Raising a lower bound with T1 and T2 operators, a few at a time: 5 electrons in 5 orbitals of the cyanomethyl radical with its C2–N bond stretched to 1.35 Å

The cyanomethyl radical (C₂H₂N, SMILES [CH2]C#N, with its heavy atoms numbered from the left), with its C2–N bond stretched from 1.16 to 1.35 Å. It lies in the yz plane. We keep 5 electrons in 5 localized ROHF/def2-SVP orbitals of the doublet, and freeze the other 16. Filled in the mean field: 1 = πx(C1–C2), 2 = πy(C2–N). Half filled: 3 = px(C1) − px(N). Empty: 4 = πy*(C2–N), 5 = πx*(C1–C2).

Let a_p and b_p remove an up and a down electron from orbital p, and E_pq = a_p†a_q + b_p†b_q. Then H = Σ h_pq E_pq + ½ Σ (pq|rs) (E_pq E_rs − δ_qr E_ps) is defined by these rounded integrals, with h_pq = h_qp and (pq|rs) = (qp|rs) = (rs|pq). Any others are set to zero. That can drop small repulsion integrals, apart from their mean field, which we add to h. With that and the rounding, this H is only a model of the active space. Energies are in millihartree.
h11 = −1823, h22 = −2056, h33 = −1922, h44 = −1788, h55 = −1532, h13 = 201, h15 = 198, h24 = 31, h35 = 102
(11|11) = 433, (11|22) = 328, (11|33) = 310, (11|44) = 382, (11|55) = 444, (22|22) = 504, (22|33) = 463, (22|44) = 491, (22|55) = 361, (33|33) = 555, (33|44) = 433, (33|55) = 346, (44|44) = 533, (44|55) = 418, (55|55) = 478
(12|12) = 8, (13|13) = 61, (14|14) = 10, (15|15) = 116, (23|23) = 19, (24|24) = 150, (25|25) = 8, (34|34) = 12, (35|35) = 72, (45|45) = 15
(11|13) = 33, (11|15) = −29, (11|24) = 68, (11|35) = 38, (22|13) = −74, (22|15) = −65, (22|24) = −57, (22|35) = −73, (33|13) = −93, (33|15) = −13, (33|24) = −111, (33|35) = −108, (44|13) = −49, (44|15) = −84, (44|24) = 8, (44|35) = −48, (55|13) = 21, (55|15) = −37, (55|24) = 62, (55|35) = 30
(12|14) = 6, (12|23) = −7, (12|25) = −4, (12|34) = 4, (12|45) = −10, (13|15) = 38, (13|24) = 47, (13|35) = 59, (14|23) = 2, (14|25) = −8, (14|34) = −3, (14|45) = −8, (15|24) = −42, (15|35) = 25, (23|25) = −4, (23|34) = −14, (23|45) = 7, (24|35) = 65, (25|34) = 5, (25|45) = 6, (34|45) = −5

E₀ is the lowest energy of this finite-basis H for N↑ = 3 up and N↓ = 2 down electrons. Write u_p = a_p†a_p and d_p = b_p†b_p for the occupations. ⟨H⟩ is linear in the moments, the expectation values of normal-ordered products, which make up the reduced density matrices (RDMs). As H is real, we can take the state to be real, so that a product and its adjoint have the same moment. Minimizing ⟨H⟩ over all values of the moments that meet a chosen set of necessary conditions is a semidefinite program, and gives a lower bound (the variational 2-RDM method, or bootstrap).

The N-representability conditions that we impose are:
- Sum rules: ⟨(N↑ − 3)X⟩ = ⟨(N↓ − 2)X⟩ = 0, where X is 1, a_p†a_q or b_p†b_q.
- The square O†O has ⟨O†O⟩ ≥ 0 for every real combination O of the operators in a chosen basis, so that their moment matrix ⟨A†B⟩ is positive semidefinite. It has a block for each way of changing N↑ and N↓: a†a (with b†b and 1), a†b, b†a, aa, ba, bb, a†a†, a†b†, b†b†, a, b, a† and b†. Complete blocks give the P (pair), Q (hole pair) and G (particle–hole) conditions.

For a cubic operator O, the three-body terms cancel in the anticommutator {O†, O} = O†O + OO†, which we take as its square. So ⟨{O†, O}⟩ ≥ 0 is one more condition on the same moments (Erdahl). Cubic operators in the basis get blocks of their own, with entries ⟨{A†, B}⟩. The blocks are a†aa (with b†ba), b†bb (with a†ba), a†bb and b†aa, which if complete give the T2 condition, and aaa, baa, bba and bbb, which give T1. As in the T2′ condition, blocks a†aa and b†bb can also take linear operators L′ and L″, through ⟨(O + L′)†(O + L′) + (O + L″)(O + L″)†⟩ ≥ 0. We still write this as ⟨{O†, O}⟩, counting L′ and L″ among O's terms and marking them, as in a1′ and a1″.

This H is small enough to diagonalize, so we do that first. To make a trial state, we take the main kets of the exact lowest state, and optimize and round their amplitudes. This trial state, which we don't normalize, gives an upper bound. In its kets, pq creates the singlet pair a_p†b_q† + a_q†b_p†, pp creates a_p†b_p†, and a lone p creates a_p†.
ψ = 500|11 22 3⟩ + 127|22 33 1⟩ + 114|22 35 1⟩ − 91|11 44 3⟩ − 72|22 55 3⟩ + 64|11 22 5⟩ + 58|15 22 3⟩ + 41|24 33 1⟩ + 37|22 33 5⟩ − 34|11 34 2⟩ − 25|11 24 5⟩ + 25|13 44 5⟩ + 18|44 55 3⟩ − 15|12 45 3⟩ + 15|22 55 1⟩ − 14|33 44 1⟩ + 13|24 33 5⟩ + 11|15 44 3⟩ + 10|15 24 3⟩ − 9|24 55 1⟩ − 8|11 33 5⟩ − 7|22 44 1⟩ − 6|22 44 3⟩ + 6|34 55 2⟩ − 5|11 55 3⟩ − 4|33 45 2⟩ − 4|33 55 1⟩ + 3|11 45 2⟩ − 3|12 35 4⟩ − 3|22 44 5⟩ + 3|44 55 1⟩
Its energy is U ≈ −6070.656, and its correlation energy, counted from its first ket, is 90. The orbitals hold 1.82, 1.91, 1.05, 0.09 and 0.13 electrons. By the gap we mean U minus the lower bound, and by a gain or loss a rise or fall of the lower bound. We also use E₀ to judge our progress and decide when to stop.

We start with every linear and quadratic operator in the basis. The bound is then −6076.37.

At each step we look for single operators or small groups that would rule out the current minimizer, and shortlist them, mainly by cheap estimates that use ψ. We try each candidate by solving again, and keep the one that raises the bound most per operator. Those that we show or work through are picked afterwards: the winner, and a sample that favours large gains and violations. Choices are made before rounding, and ties or very near ties are broken arbitrarily. Gains, losses and computed bounds follow from the rounded gaps, so a very small gain or loss shows as zero. Moments, matrix entries, weights and other diagnostics are each rounded from unrounded values, so they can disagree in the last digits, or show as zero when small. Numbers are computed in floating point unless they are called proved. Proved bounds are rounded outwards, and the windows between them come from the printed numbers, as do percentages. By the minimizer we mean the optimal moments, taken near their analytic centre if they aren't unique.

The dual solution is a certificate: it writes ⟨H⟩ as the bound plus nonnegative terms, such as weighted squares. A term's slack is its value in ψ, so the slacks add up to the gap and show where the bound, or ψ, falls short. In a tight certificate, an operator's square can therefore have a large weight only if the operator nearly annihilates ψ. A certificate's split into squares isn't unique, so squares that we quote in different places can come from different splits.

Step 1. The gap is 5.71. We try 27 candidates, and show 7.
Slack in each block or other part of the certificate, leaving out any that rounds to zero: a†a 3.6, a†b 0.6, b†a 0.1, ba 0.4, bb 0.2, a†a† 0.3, a†b† 0.5.
Terms with most slack, taking at most one from each block: the square of a2†a4 + 0.99 b2†b4 − 0.89 u3 + 2.08 + … with weight 166 has 1.8.
The off-diagonal moments that lower the minimizer's energy most, relative to ψ, are ⟨a2†b2†b4a4⟩ = −0.178 (−0.167 in ψ; coefficient 300 in ⟨H⟩, counting every term with this moment), ⟨a1†a5⟩ = 0.124 (0.131 in ψ; coefficient 396 in ⟨H⟩) and ⟨a1†b1†b5a5⟩ = −0.130 (−0.120 in ψ; coefficient 232 in ⟨H⟩).
Gains from some candidates: a1†b3b1, a2†b2b1 and a5†b3b1 → 0.03; b1†a5a3, b3†a5a3 and b5†a5a3 → 0.04; b3a3a1 and b3a5a3 → 0.03; b1a3a2, b3a3a2 and b1a4a3 → 0.06; b1a5a3 and b3a5a3 → 0.08; b5b1a1 and b5b3a1 → 0.10; b4b2a2 → 0.03.
A larger group can help where its members can't. So when progress is slow, we may also add many of a block's operators at once, and repeatedly drop those that the certificate needs least. Of the groups along the way that are small enough for one step (never over 14) and keep over 15% of the gain that the pruning starts with, we take the one that gains most per operator. Blocks that are hardly violated or lack fewer than four operators are left out. A dash means that the operators added gain too little to be worth pruning, or that pruning left no such group. In blocks a†aa and b†bb the pruning starts from only 64 of the missing operators.
block | lowest eigenvalue if complete | missing operators | gain from all | group left by pruning | its gain | per operator
a†aa | −0.023 | 185 | 4.67 | a2†a4a1, u2a5, a2†a4a3, u3a1, u3a5, b1†b3a3, b3†b1a5, d3a5, d4a5, b5†b1a1, b5†b1a3, a5″ | 0.17 | 0.014
b†bb | −0.026 | 185 | 4.73 | u1b3, u1b5, a1†b5a5, a2†b1a4, u3b3, a3†b1a5, a4†b3a2, a5†b1a1, a5†b1a3, u5b3, b2†b4b1, b4†b3b2, b3′, b5″ | 0.31 | 0.022
a†bb | −0.010 | 50 | 1.52 | a1†b3b1, a1†b4b1, a1†b3b2, a2†b2b1, a3†b2b1, a3†b5b1, a5†b2b1, a5†b3b1, a5†b4b1, a5†b5b1, a5†b3b2, a5†b5b3 | 0.23 | 0.019
b†aa | −0.010 | 50 | 1.59 | b1†a3a1, b1†a5a1, b1†a5a2, b1†a4a3, b1†a5a3, b2†a5a2, b3†a5a1, b3†a5a2, b3†a4a3, b3†a5a4, b5†a2a1, b5†a3a2, b5†a5a4 | 0.32 | 0.025
baa | −0.011 | 50 | 2.54 | b1a2a1, b5a2a1, b5a4a1, b3a3a2, b5a3a2, b2a4a2, b4a4a2, b1a5a2, b3a5a2, b5a5a2, b1a4a3, b3a4a3, b5a4a3, b1a5a4 | 1.09 | 0.078
bba | −0.010 | 50 | 2.53 | b5b1a1, b5b2a1, b3b2a2, b4b2a2, b4b3a2, b5b4a2, b2b1a4, b3b2a4, b3b1a5, b4b2a5, b5b3a5 | 0.39 | 0.035
We keep b1a2a1, b5a2a1, b5a4a1, b3a3a2, b5a3a2, b2a4a2, b4a4a2, b1a5a2, b3a5a2, b5a5a2, b1a4a3, b3a4a3, b5a4a3 and b1a5a4.

If a square averages to −v at the minimizer, forcing it up to zero should raise the bound by about kv²/2, where k is its stiffness. A new operator often gains more than that, since it allows other squares too. One extra solve gives the stiffness of every square: 1/k = gᵀ(∇²Φ)⁻¹g, where g is the gradient of that average with respect to the independent moments, and Φ = −μ Σ log det is the interior-point solver's barrier, summed over the blocks and scalar inequalities, at the central path's point with μ = gap/200.

Step 2. The gap is 4.62. We try 21 candidates, and show 7.
The minimizer has ⟨d3⟩ = 0.128 (0.115 in ψ) and ⟨u2u3⟩ = 0.888 (0.897 in ψ). For A = b3a3a2, B = b1a3a2, C = b1a4a3 and D = b3a5a2,
⟨{A†, A}⟩ = 1 − ⟨u2⟩ − ⟨u3⟩ − ⟨d3⟩ + ⟨u2u3⟩ + ⟨u2d3⟩ + ⟨u3d3⟩ = 0.0633
⟨{A†, B}⟩ = −⟨b1†b3⟩ + ⟨u2b1†b3⟩ + ⟨u3b1†b3⟩ = −0.2160, ⟨{B†, B}⟩ = 1 − ⟨u2⟩ − ⟨u3⟩ − ⟨d1⟩ + ⟨u2u3⟩ + ⟨u2d1⟩ + ⟨u3d1⟩ = 0.808
⟨{A†, C}⟩ = −⟨a2†b3†b1a4⟩ = −0.0220, ⟨{B†, C}⟩ = ⟨a2†a4⟩ − ⟨u3a2†a4⟩ − ⟨d1a2†a4⟩ = 0.0042, ⟨{C†, C}⟩ = 1 − ⟨u3⟩ − ⟨u4⟩ − ⟨d1⟩ + ⟨u3u4⟩ + ⟨u3d1⟩ + ⟨u4d1⟩ = 0.068
⟨{A†, D}⟩ = −⟨a3†a5⟩ + ⟨u2a3†a5⟩ + ⟨d3a3†a5⟩ = 0.0453, ⟨{B†, D}⟩ = ⟨a3†b1†b3a5⟩ = −0.196, ⟨{C†, D}⟩ = 0, ⟨{D†, D}⟩ = 1 − ⟨u2⟩ − ⟨u5⟩ − ⟨d3⟩ + ⟨u2u5⟩ + ⟨u2d3⟩ + ⟨u5d3⟩ = 0.077
So O = A + 0.3B + 0.3C + 0.2D has ⟨{O†, O}⟩ = −0.0022, against 0.0029 in ψ.
Adding b1a3a2 would give the enlarged matrix the lowest eigenvalue −0.0045, whose eigenvector's square has stiffness 8700, which suggests a gain of 0.09. It gains 0.12.
Other candidates:
add | lowest eigenvector of the enlarged matrix | eigenvalue −v | eigenvector's square in ψ | k | kv²/2 | gain
b3a2a1 | 0.6 b5a3a2 − 0.4 b3a2a1 + 0.3 b5a2a1 + 0.2 b1a5a4 + … | −0.0022 | 0.0014 | 31000 | 0.08 | 0.10
b4a2a1, b4a3a2, b1a4a2 | 0.8 b1a4a2 − 0.5 b4a3a2 − 0.4 b4a2a1 | −0.0038 | 0.0026 | 15000 | 0.11 | 0.10
b4a3a1 | 0.5 b5a2a1 + 0.4 b1a4a3 + 0.4 b3a3a2 + 0.08 b4a3a1 + … | −0.00020 | 0.00082 | 230000 | <0.01 | 0.02
b1a4a1 | 0.5 b1a5a2 + 0.4 b3a3a2 + 0.3 b1a4a3 − 0.3 b1a4a1 + … | −0.0015 | 0.00078 | 61000 | 0.07 | 0.10
b3a5a4 | 0.7 b1a5a4 − 0.4 b5a4a1 − 0.3 b3a5a2 − 0.2 b3a5a4 + … | −0.0046 | 0.0020 | 8700 | 0.09 | 0.22
b4b2a2 | b4b2a2 | −0.00065 | 0.00063 | 19000 | <0.01 | 0.00
We keep b3a5a4, which takes three electrons from px(C1) − px(N), πy*(C2–N) and πx*(C1–C2). To see why b1a5a4 and b3a5a4 go together, note that (b1a5a4)†|22 33 1⟩ = (b3a5a4)†|11 22 3⟩. These kets have amplitudes 127 and 500 in ψ, so they cancel in the adjoint of b1a5a4 − 0.25 b3a5a4. Its square averages to 0.017 in ψ, against 0.070 for b1a5a4 alone.

Step 3. The gap is 4.40. We try 36 candidates, and show 6.
Gains from some candidates: b3a2a1 → 0.07; b4a3a1 → 0.01; b4a5a1 → 0.08; b4a5a1 and b2a5a3 → 0.19; b2a5a3 → 0.09; b3b2a2, b3b2a4 and b4b2a5 → 0.05.
We again add many operators at once and prune them. In blocks a†aa and b†bb the pruning starts from only 64 of the missing operators.
block | lowest eigenvalue if complete | missing operators | gain from all | group left by pruning | its gain | per operator
a†aa | −0.016 | 185 | 3.36 | u2a3, u2a5, d1a1, b2†b4a1, d2a3, b2†b4a3, b2†b1a4, d2a5, b3†b1a3, b4†b3a4, b5†b1a1, a1′, a5′, a5″ | 0.13 | 0.009
b†bb | −0.017 | 185 | 3.42 | u1b4, a2†b4a4, u3b4, a5†b1a4, d1b4, b1†b3b2, d2b4, b3†b4b1, d3b2, d3b4, d4b2, b5†b3b2, b4′, b4″ | 0.14 | 0.010
a†bb | −0.0088 | 50 | 0.98 | a1†b3b1, a2†b2b1, a2†b3b2, a3†b5b1, a4†b3b2, a4†b5b2, a5†b3b1, a5†b5b1, a5†b5b3 | 0.30 | 0.033
b†aa | −0.0078 | 50 | 0.86 | b1†a3a1, b1†a5a1, b1†a5a3, b2†a5a2, b2†a5a4, b3†a5a1, b3†a5a3, b4†a4a3, b4†a5a4, b5†a3a1, b5†a5a1 | 0.33 | 0.030
baa | −0.0091 | 35 | 1.23 | b4a3a1, b2a5a1, b4a5a1, b2a5a3, b4a5a3, b5a5a4 | 0.52 | 0.087
bba | −0.010 | 50 | 1.68 | b5b1a1, b4b2a1, b4b1a2, b3b2a2, b5b2a2, b4b3a2, b5b4a2, b5b1a3, b4b2a3, b5b3a3, b2b1a4, b3b2a4, b5b1a5, b4b2a5 | 0.48 | 0.034
We keep b4a5a1 and b2a5a3.

Step 4. The gap is 4.21. We try 34 candidates, and show 8.
Terms with most slack: the square of a2†a4 + 0.98 b2†b4 − 0.68 u3 + 1.63 + … with weight 212 has 1.5.
Off the diagonal, the energy is lowered most by ⟨a1†a5⟩ = 0.125 (0.131 in ψ; coefficient 396 in ⟨H⟩), ⟨a2†b2†b4a4⟩ = −0.173 (−0.167 in ψ; coefficient 300 in ⟨H⟩), ⟨a1†b1†b5a5⟩ = −0.125 (−0.120 in ψ; coefficient 232 in ⟨H⟩) and ⟨a3†b2†b4a5⟩ = −0.057 (−0.049 in ψ; coefficient 130 in ⟨H⟩).
The minimizer has ⟨a4†b3†b4a5⟩ = −0.010 (−0.005 in ψ; coefficient −10 in ⟨H⟩) and ⟨d3⟩ = 0.126 (0.115 in ψ). For A = b4b2a5 and B = b3b2a4,
⟨{A†, A}⟩ = 1 − ⟨u5⟩ − ⟨d2⟩ − ⟨d4⟩ + ⟨u5d2⟩ + ⟨u5d4⟩ + ⟨d2d4⟩ = 0.0037
⟨{A†, B}⟩ = ⟨a4†b3†b4a5⟩ = −0.0104, ⟨{B†, B}⟩ = 1 − ⟨u4⟩ − ⟨d2⟩ − ⟨d3⟩ + ⟨u4d2⟩ + ⟨u4d3⟩ + ⟨d2d3⟩ = 0.015
So O = A + 0.6B has ⟨{O†, O}⟩ = −0.0034, against 0.0042 in ψ.
Adding b3b2a4 and b4b2a5 would give eigenvalue −0.0025 and stiffness 5800, so we expect 0.02. They gain 0.02, though neither helps alone.
Other candidates:
add | eigenvector | −v | in ψ | k | kv²/2 | gain
b5a5a4 | 0.6 b1a5a4 + 0.4 b1a4a3 + 0.4 b3a3a2 − 0.1 b5a5a4 + … | −0.0020 | 0.00088 | 31000 | 0.06 | 0.08
b3a2a1 | 0.6 b5a3a2 − 0.4 b3a2a1 + 0.3 b1a5a4 + 0.3 b4a5a1 + … | −0.0019 | 0.0014 | 32000 | 0.06 | 0.08
b4a3a1, b1a4a1, b2a5a1 | 0.6 b1a5a4 + 0.5 b2a5a1 + 0.3 b2a5a3 − 0.3 b4a3a1 + … | −0.0063 | 0.0037 | 6400 | 0.13 | 0.18
b4a3a1, b2a5a1 | 0.6 b1a5a4 + 0.4 b2a5a1 + 0.4 b2a5a3 − 0.3 b4a3a1 + … | −0.0048 | 0.0042 | 5900 | 0.07 | 0.08
b2a3a2, b4a3a2, b1a4a2 | 0.8 b1a4a2 − 0.6 b4a3a2 + 0.04 b2a3a2 | −0.0028 | 0.0014 | 11000 | 0.04 | 0.05
b3b2a2, b3b2a4, b4b2a5 | 0.8 b4b2a5 + 0.6 b3b2a4 − 0.1 b3b2a2 | −0.0033 | 0.0023 | 5600 | 0.03 | 0.03
b4b1a4, b3b2a4, b4b2a5 | 0.9 b4b2a5 + 0.4 b3b2a4 − 0.1 b4b1a4 | −0.0038 | 0.0014 | 6200 | 0.04 | 0.05
We keep b5a5a4, which takes three electrons from πy*(C2–N) and πx*(C1–C2). Note that (b5a4a1)†|15 22 3⟩ = (b5a5a4)†|11 22 3⟩. These kets have amplitudes 58 and 500 in ψ, so they cancel in the adjoint of b5a4a1 − 0.12 b5a5a4. Its square averages to 0.0058 in ψ, against 0.020 for b5a4a1 alone.

Step 5. The gap is 4.13. We try 34 candidates, and show 8.
Slack by part: a†a 2.55, a†b 0.36, b†a 0.13, ba 0.23, bb 0.13, a†a† 0.11, a†b† 0.33, baa 0.29.
The minimizer has ⟨a2†b3†b2a5⟩ = 0.010 (0.005 in ψ; coefficient −8 in ⟨H⟩) and ⟨d4⟩ = 0.050 (0.047 in ψ). For A = b4b2a5, B = b4b3a2 and C = b3b2a4,
⟨{A†, A}⟩ = 1 − ⟨u5⟩ − ⟨d2⟩ − ⟨d4⟩ + ⟨u5d2⟩ + ⟨u5d4⟩ + ⟨d2d4⟩ = 0.0039
⟨{A†, B}⟩ = ⟨a2†b3†b2a5⟩ = 0.0098, ⟨{B†, B}⟩ = 1 − ⟨u2⟩ − ⟨d3⟩ − ⟨d4⟩ + ⟨u2d3⟩ + ⟨u2d4⟩ + ⟨d3d4⟩ = 0.013
⟨{A†, C}⟩ = ⟨a4†b3†b4a5⟩ = −0.0107, ⟨{B†, C}⟩ = −⟨a2†b4†b2a4⟩ = −0.012, ⟨{C†, C}⟩ = 1 − ⟨u4⟩ − ⟨d2⟩ − ⟨d3⟩ + ⟨u4d2⟩ + ⟨u4d3⟩ + ⟨d2d3⟩ = 0.016
So O = A − 0.4B + 0.3C has ⟨{O†, O}⟩ = −0.0040, against 0.0036 in ψ.
Adding b4b3a2, b3b2a4 and b4b2a5 would give eigenvalue −0.0031 and stiffness 6200, so we expect 0.03. They gain 0.04, though none of them helps alone.
Other candidates:
add | eigenvector | −v | in ψ | k | kv²/2 | gain
a3†b2b1, a4†b4b2, a5†b3b2 | 0.9 a4†b4b2 − 0.4 a3†b2b1 − 0.2 a5†b3b2 | −0.0027 | 0.0014 | 12000 | 0.04 | 0.05
b4a3a1, b2a5a1, b4a5a3 | 0.6 b1a5a4 − 0.5 b4a5a3 − 0.3 b4a3a1 + 0.3 b2a5a3 + … | −0.0059 | 0.0027 | 8200 | 0.14 | 0.25
b4a3a1, b4a5a3 | 0.8 b4a5a3 − 0.3 b1a5a4 + 0.3 b3a4a3 + 0.2 b4a3a1 + … | −0.0046 | 0.0011 | 9000 | 0.10 | 0.16
b3a4a1 | 0.6 b4a5a1 + 0.5 b3a4a1 − 0.3 b5a2a1 + 0.3 b5a4a3 + … | −0.0014 | 0.00089 | 20000 | 0.02 | 0.04
b2a5a1 | 0.7 b1a5a4 + 0.4 b2a5a3 + 0.3 b2a5a1 − 0.2 b3a5a4 + … | −0.0026 | 0.0036 | 7300 | 0.02 | 0.04
b4a5a3 | 0.7 b4a5a3 − 0.4 b1a5a4 + 0.3 b3a4a3 − 0.2 b1a5a2 + … | −0.0030 | 0.0020 | 10000 | 0.05 | 0.09
b4b2a2 | b4b2a2 | −0.0012 | 0.00063 | 19000 | 0.01 | 0.02
We keep b4a3a1, b2a5a1 and b4a5a3. The new certificate has b2a5a1 in the square of b3a4a3 + 0.92 b4a5a1 + 0.69 b4a4a2 + 0.62 b1a5a4 + 0.58 b2a5a1 + …, with weight 14, and its cross terms with b2a5a1 supply 10 of the coefficient 12 of ⟨a1†b2†b1a4⟩ in ⟨H⟩.

Step 6. The gap is 3.88. We try 30 candidates, and show 10.
The minimizer has ⟨d4⟩ = 0.051 (0.047 in ψ) and ⟨a2†b3†b2a5⟩ = 0.009 (0.005 in ψ; coefficient −8 in ⟨H⟩). For A = b4b2a5, B = b4b3a2 and C = b5b4a2,
⟨{A†, A}⟩ = 1 − ⟨u5⟩ − ⟨d2⟩ − ⟨d4⟩ + ⟨u5d2⟩ + ⟨u5d4⟩ + ⟨d2d4⟩ = 0.0037
⟨{A†, B}⟩ = ⟨a2†b3†b2a5⟩ = 0.0091, ⟨{B†, B}⟩ = 1 − ⟨u2⟩ − ⟨d3⟩ − ⟨d4⟩ + ⟨u2d3⟩ + ⟨u2d4⟩ + ⟨d3d4⟩ = 0.012
⟨{A†, C}⟩ = −⟨a2†b5†b2a5⟩ = 0.0031, ⟨{B†, C}⟩ = ⟨b3†b5⟩ − ⟨u2b3†b5⟩ − ⟨d4b3†b5⟩ = −0.001, ⟨{C†, C}⟩ = 1 − ⟨u2⟩ − ⟨d4⟩ − ⟨d5⟩ + ⟨u2d4⟩ + ⟨u2d5⟩ + ⟨d4d5⟩ = 0.009
So O = A − 0.6B − 0.3C has ⟨{O†, O}⟩ = −0.0043, against 0.0024 in ψ.
Adding b4b3a2, b5b4a2 and b4b2a5 would give eigenvalue −0.0031 and stiffness 9200, so we expect 0.04. They gain 0.05, though none of them helps alone.
Other candidates:
add | eigenvector | −v | in ψ | k | kv²/2 | gain
a3†b4b3, a4†b4b2, a5†b4b1 | a4†b4b2 + 0.2 a5†b4b1 + 0.04 a3†b4b3 | −0.0020 | 0.00047 | 12000 | 0.02 | 0.03
b3a2a1 | 0.5 b5a3a2 + 0.4 b5a2a1 − 0.4 b3a2a1 + 0.3 b2a4a2 + … | −0.0015 | 0.0010 | 37000 | 0.04 | 0.08
b1a4a1 | 0.5 b1a4a1 − 0.4 b2a5a1 − 0.4 b4a5a3 + 0.3 b5a4a1 + … | −0.0020 | 0.0030 | 13000 | 0.03 | 0.05
b3a4a1 | 0.5 b3a4a1 + 0.5 b4a5a3 + 0.3 b4a5a1 + 0.3 b4a4a2 + … | −0.0016 | 0.0011 | 24000 | 0.03 | 0.06
b1a3a2 | 0.5 b3a3a2 − 0.5 b4a5a1 − 0.4 b4a4a2 + 0.2 b1a3a2 + … | −0.00086 | 0.0015 | 30000 | 0.01 | 0.03
b1a4a2, b5a4a2, b2a4a3 | 0.8 b1a4a2 + 0.5 b2a4a3 − 0.3 b5a4a2 | −0.0016 | 0.00088 | 16000 | 0.02 | 0.03
b5b1a1, b5b3a1 | 0.8 b5b1a1 − 0.5 b5b3a1 | −0.0010 | 0.00057 | 30000 | 0.02 | 0.02
b4b3a2, b4b1a4, b4b2a5 | 0.9 b4b2a5 − 0.4 b4b3a2 − 0.07 b4b1a4 | −0.0027 | 0.0020 | 7700 | 0.03 | 0.03
b4b3a2, b4b2a5 | 0.8 b4b2a5 − 0.5 b4b3a2 | −0.0021 | 0.0023 | 7100 | 0.02 | 0.02
We keep b3a2a1, which takes three electrons from πx(C1–C2), πy(C2–N) and px(C1) − px(N). The new certificate has b3a2a1 in the square of b5a3a2 + 0.99 b2a4a2 + 0.78 b5a2a1 − 0.52 b3a2a1 + …, with weight 28, and its cross terms with b3a2a1 supply 29 of the coefficient 118 of ⟨a1†b3†b5a3⟩ in ⟨H⟩.

Step 7. The gap is 3.80. We try 30 candidates, and show 8.
The minimizer has ⟨a2†b3†b2a5⟩ = 0.009 (0.005 in ψ; coefficient −8 in ⟨H⟩) and ⟨u5d3⟩ = 0.054 (0.049 in ψ). For A = a5†b3b1, B = a2†b2b1 and C = a1†b5b3,
⟨{A†, A}⟩ = ⟨u5⟩ − ⟨u5d1⟩ − ⟨u5d3⟩ + ⟨d1d3⟩ = 0.0218
⟨{A†, B}⟩ = −⟨a2†b3†b2a5⟩ = −0.0086, ⟨{B†, B}⟩ = ⟨u2⟩ − ⟨u2d1⟩ − ⟨u2d2⟩ + ⟨d1d2⟩ = 0.0121
⟨{A†, C}⟩ = ⟨a1†b1†b5a5⟩ = −0.124, ⟨{B†, C}⟩ = 0, ⟨{C†, C}⟩ = ⟨u1⟩ − ⟨u1d3⟩ − ⟨u1d5⟩ + ⟨d3d5⟩ = 0.83
So O = A + 0.6B + 0.15C has ⟨{O†, O}⟩ = −0.0027, against 0.0038 in ψ.
Adding a1†b5b3, a2†b2b1 and a5†b3b1 would give eigenvalue −0.0019 and stiffness 6400, so we expect 0.01. They gain 0.02, though none of them helps alone.
Other candidates:
add | eigenvector | −v | in ψ | k | kv²/2 | gain
a1†b2b1, a4†b4b2, a5†b4b1 | a4†b4b2 + 0.2 a5†b4b1 + 0.2 a1†b2b1 | −0.0021 | 0.0010 | 11000 | 0.02 | 0.03
b1†a5a2, b2†a4a2, b3†a3a2 | b2†a4a2 + 0.2 b1†a5a2 + 0.04 b3†a3a2 | −0.0010 | 0.00042 | 16000 | 0.01 | 0.02
b3†a4a3, b4†a4a2 | b4†a4a2 + 0.3 b3†a4a3 | −0.00075 | 0.0018 | 21000 | 0.01 | 0.01
b2a3a1 | 0.7 b4a5a1 + 0.4 b4a5a3 + 0.3 b1a5a4 + 0.07 b2a3a1 + … | −0.0011 | 0.0025 | 35000 | 0.02 | 0.06
b1a4a1 | 0.5 b2a5a1 − 0.5 b1a4a1 − 0.3 b4a3a1 + 0.3 b4a5a3 + … | −0.0022 | 0.0029 | 14000 | 0.03 | 0.05
b5a4a2, b4a4a3, b2a5a4 | 0.8 b2a5a4 − 0.5 b5a4a2 + 0.3 b4a4a3 | −0.0022 | 0.0012 | 8000 | 0.02 | 0.03
b4b3a2, b5b4a2, b4b2a5 | 0.8 b4b2a5 − 0.5 b4b3a2 − 0.3 b5b4a2 | −0.0027 | 0.0017 | 9600 | 0.03 | 0.05
We keep b2a3a1, which takes three electrons from πx(C1–C2), πy(C2–N) and px(C1) − px(N). Note that b4a5a1|11 24 5⟩ = b2a3a1|11 22 3⟩ and b4a5a1|11 45 2⟩ = −b2a3a1|11 22 3⟩. In ψ, |11 24 5⟩, |11 45 2⟩ and |11 22 3⟩ have amplitudes −25, 3 and 500, so they cancel in b4a5a1 + 0.056 b2a3a1. Its square averages to 0.0031 in ψ, against 0.0060 for b4a5a1 alone.

At step 7 we also tried adding many operators at once and pruning them, but got no better small group. With 23 operators added, the bound is −6074.40 and the gap is 3.74. We stop here, after trying two more steps and undoing them, because they gain little per operator. The first one's best candidate, b3a4a1, would gain only 0.04. Adding many operators at once and pruning them gives no better small group.

To judge what completing one block would gain, we can add up kv²/2 over the negative eigenvectors that it would have at the last minimizer:
block | lowest eigenvalue | Σ kv²/2 | gain
a†aa | −0.012 | 5.3 | 2.71
b†bb | −0.011 | 5.3 | 2.76
a†bb | −0.0056 | 0.38 | 0.70
b†aa | −0.0055 | 0.43 | 0.45
aaa | 0 | 0 | 0.00
baa | −0.0055 | 0.45 | 0.57
bba | −0.0052 | 1.1 | 1.24
bbb | 0 | 0 | 0.00
Completing every cubic block would leave a gap of 0.860.

The sum-of-squares certificate for the conditions that we chose, rounded to rational numbers and verified in exact arithmetic, proves E₀ ≥ −6074.40. These are some of its main squares:
weight | operator | slack
280 | b2†b4 + 0.6 a2†a4 − 0.45 u3 + 1.03 + … | 1.15
93 | b5a4a1 + 0.39 b4a5a1 − 0.39 b5a5a2 − 0.36 b5a4a3 + … | 0.10
62 | b5a2a1 + 0.59 b3a4a3 + 0.45 b1a5a2 + 0.44 b1a4a3 + … | 0.07
39 | b2a4a2 + 0.9 b5a3a2 − 0.69 b3a3a2 − 0.46 b1a4a3 + … | 0.08
35 | b1a5a4 + 0.66 b4a5a1 − 0.44 b4a5a3 + 0.36 b1a5a2 + … | 0.09
21 | b3a4a3 + 0.55 b3a5a2 − 0.46 b4a5a3 − 0.46 b4a5a1 + … | 0.04
Since b2a4a2 takes an electron from the nearly empty πy*(C2–N), and its adjoint puts an electron into the nearly full πy(C2–N), both nearly annihilate ψ, and its square averages to only 0.0006 there.

With the trial state, we have proved −6074.40 ≤ E₀ ≤ −6070.65, a window of 3.75, or 4.2% of ψ's correlation energy. Our earlier diagonalization gave E₀ ≈ −6070.76, so the lower bound is off by 3.64 and the upper by 0.11.